Casimir bounds for spins 1/2 and 1 on a triangle of triangles

Sites 1, 3, 4, 6, 7, 9 have spin s = 1/2; sites 2, 5, 8 have spin s = 1. H = Σ J Sᵢ·Sⱼ over 12 bonds:
J = 2 on 1–2, 1–9, 2–3, 3–4, 4–5, 5–6, 6–7, 7–8, 8–9
J = 1 on 1–3, 4–6, 7–9
Bound E₀, the lowest of its 1728 energies, by splitting H into solvable pieces.

Bounds are rounded outwards (lower ones down, upper ones up). Gaps, the slack and its shares come from the printed numbers.

If H is a sum of pieces, E₀ is at least the sum of their lowest eigenvalues. S(A) sums the spins on the sites A, so S(A)² = Σ s(s+1) + 2Σ Sᵢ·Sⱼ. Two such spins of sizes a and b, coupled to c (written a ⊗ b → c), have S(A)·S(B) = [c(c+1) − a(a+1) − b(b+1)]/2. Images are under the 6 symmetries generated by (1 3)(4 9)(5 8)(6 7) and (1 4 7)(2 5 8)(3 6 9).

Minimizing each bond, E₀ ≥ −6×2×(1/2)×(1 + 1) − 3×(1/2)×(1/2 + 1) − 3×2×(1/2)×(1/2 + 1) = −18.75. That would need S₁·S(2,3,9) = −1 − 2×0.75 = −2.5, below its minimum −1.5.

A star is a site with some of its neighbours. A linear program shares the couplings among stars:
  0.5 S₁·S(2,3,9) ≥ −0.5×(1/2)×(2 + 1) = −0.75; likewise S₃·S(1,2,4), S₄·S(3,5,6), S₆·S(4,5,7), S₇·S(6,8,9) and S₉·S(1,7,8)
  0.5 S₁·S(2,9) ≥ −0.5×(1/2)×(3/2 + 1) = −0.625; likewise S₃·S(2,4), S₄·S(3,5), S₆·S(5,7), S₇·S(6,8) and S₉·S(1,8)
  S₂·S(1,3) ≥ −1×(1 + 1) = −2; likewise S₅·S(4,6) and S₈·S(7,9)
Pairs in several pieces get their full J: 1 + 2×0.5 = 2 on 1–2; 2×0.5 = 1 on 1–3; 4×0.5 = 2 on 1–9 (and pairs equivalent by symmetry). So E₀ ≥ −6×0.75 − 6×0.625 − 3×2 = −14.25. No weights do better: ⟨Sᵢ·Sⱼ⟩ = −1 on 1–2, 2–3, 4–5, 5–6, 7–8, 8–9; −0.25 on 1–3, 1–9, 3–4, 4–6, 6–7, 7–9 obeys all such inequalities at this energy. But it makes S(1,2,3)² = 3.5 + 2×(−2×1 − 0.25) = −1, below its minimum 0.

Adding triangles:
  S₁·S(2,9) ≥ −(1/2)×(3/2 + 1) = −1.25; likewise S₃·S(2,4), S₄·S(3,5), S₆·S(5,7), S₇·S(6,8) and S₉·S(1,8)
  0.5 S(1,2,3)² ≥ 0; likewise S(4,5,6)² and S(7,8,9)²
Pairs in several pieces get their full J: 2×1 = 2 on 1–2, 1–9 (and pairs equivalent by symmetry). Subtract the squares' s(s+1) terms, 3×0.75 + 1.5×2 = 5.25. So E₀ ≥ −6×1.25 − 5.25 = −12.75.

S(A)², S(B)² and S(A)·S(B) commute, so mixed pieces are solvable too, bonded or not:
  −(1/50) S(1,2,3)·S(4,5,6,7) + (1/40) S(1,2,3)² is least at 1 ⊗ 5/2 → 7/2: −(1/50)×(5/2) + (1/40)×2 = 0 [6 images]
  (7/50) S₁·S(2,4,7,9) + (3/200) S(2,4,7,9)² is least at 1/2 ⊗ 3/2 → 1: (7/50)×(−5/4) + (3/200)×(15/4) = −19/160 [6 images]
  −(2/25) S₁·S(3,5,6,8) + (1/100) S(3,5,6,8)² is least at 1/2 ⊗ 2 → 5/2: −(2/25)×1 + (1/100)×6 = −1/50 [6 images]
  −(27/100) S₁·S(3,7,8) + (9/200) S(3,7,8)² is least at 1/2 ⊗ 1 → 3/2: −(27/100)×(1/2) + (9/200)×2 = −9/200 [6 images]
  (22/25) S₁·S(2,9) + (29/200) S(2,9)² is least at 1/2 ⊗ 3/2 → 1: (22/25)×(−5/4) + (29/200)×(15/4) = −89/160 [6 images]
  (77/100) S₂·S(1,3) + (77/100) S(1,3)² is least at 1 ⊗ 1 → 0: (77/100)×(−2) + (77/100)×2 = 0 [3 images]
Pairs in several pieces get their full J: 22/25 + 77/100 + 7/50 + 9/100 + 2×1/20 + 1/50 = 2 on 1–2; 77/50 + 2×1/20 + 2×3/100 − 2×2/25 − 2×27/100 = 1 on 1–3; 2×7/50 + 3/100 + 1/50 − 3×1/50 − 27/100 = 0 on 1–4; 9/100 + 3/100 + 1/50 − 3×1/50 − 2/25 = 0 on 1–5; 2×9/100 + 2×3/100 − 4×1/50 − 2×2/25 = 0 on 1–6; 29/100 + 2×3/100 + 2×1/50 − 2×1/50 − 2/25 − 27/100 = 0 on 1–8; 2×22/25 + 2×7/50 − 2×1/50 = 2 on 1–9; 2×1/50 − 2×1/50 = 0 on 2–5 (and pairs equivalent by symmetry). Subtract the squares' s(s+1) terms, (168/25)×(3/4) + (3/2)×2 = 201/25. So E₀ ≥ −6×19/160 − 6×1/50 − 6×9/200 − 6×89/160 − 201/25 = −312/25.

Any state's mean energy bounds E₀ from above. A collinear state with 2, 4, 6, 8 down frustrates 1–3, 1–9, 4–6, 7–9 and gives −6×1 − 2×0.5 + 3×0.25 + 0.5 = −5.75. In a coupled state Sᵢ acts as gᵢS(A) (projection theorem), with g = 1 at first. Joining A to B adds the energy K times the product S(A)·S(B), where K = Σ J gᵢgⱼ over the bonds between them:
  Align S(1,3) to 1: g = 1/2, inner bonds 1×0.25 = 0.25.
  Align S(4,6) to 1: g = 1/2, inner bonds 1×0.25 = 0.25.
  Align S(7,9) to 1: g = 1/2, inner bonds 1×0.25 = 0.25.
  S(7,9) with S₈, 1 ⊗ 1 → 0: product (0 − 2 − 2)/2 = −2, K = 2×2×(1/2) = 2, energy −4.
  S(4,6) with S₅, 1 ⊗ 1 → 0: product (0 − 2 − 2)/2 = −2, K = 2×2×(1/2) = 2, energy −4.
  S(1,3) with S₂, 1 ⊗ 1 → 0: product (0 − 2 − 2)/2 = −2, K = 2×2×(1/2) = 2, energy −4.
So E₀ ≤ 3×0.25 − 3×4 = −11.25, with S = 0.

method | certified E₀ | relative gap to −11.829
12 bonds | ≥ −18.750 | 59%
+ 27 stars | ≥ −14.250 | 20%
+ 3 triangles | ≥ −12.750 | 7.8%
33 pieces as above | ≥ −12.480 | 5.5%
best mixed pieces found (0.1 s) | ≥ −12.443 | 5.2%
SDP, ⟨O†O⟩ ≥ 0 for O linear in the spins (8 moments, <0.1 s) | ≥ −16.335 | 38%
SDP, O quadratic (97 moments, <0.1 s) | ≥ −11.855 | 0.22%
collinear | ≤ −5.750 | 51%
coupled | ≤ −11.250 | 4.9%
diagonalization (blocks ≤ 105, <0.1 s) | −11.830 to −11.829 | 0

Uncertified ⟨Sᵢ·Sⱼ⟩, averaged over images, in the ground state (coupled state in brackets): −0.939 (−1.000) on 1–2, 0.223 (0.250) on 1–3, −0.205 (0.000) on 1–9. The last split's slack, −11.829 + 12.48 = 0.651, divides among its pieces by how far their means in that state (from unrounded correlations) exceed their minima:
piece | mean | minimum | share with images
0.14 S₁·S(2,4,7,9) + 0.015 S(2,4,7,9)² | −0.0923 | −19/160 | 24%
0.77 S₂·S(1,3) + 0.77 S(1,3)² | 0.0526 | 0 | 24%
−0.27 S₁·S(3,7,8) + 0.045 S(3,7,8)² | −0.025 | −0.045 | 18%
−0.08 S₁·S(3,5,6,8) + 0.01 S(3,5,6,8)² | −0.0024 | −0.02 | 16%
0.88 S₁·S(2,9) + 0.145 S(2,9)² | −0.5445 | −89/160 | 11%
−0.02 S(1,2,3)·S(4,5,6,7) + 0.025 S(1,2,3)² | 0.0065 | 0 | 6%
Rounding makes the shares total 99%.

Diagonalization finds S = 0 for the ground state. It puts other total spins, led by 1, above −10.379, so at least 1.45 higher.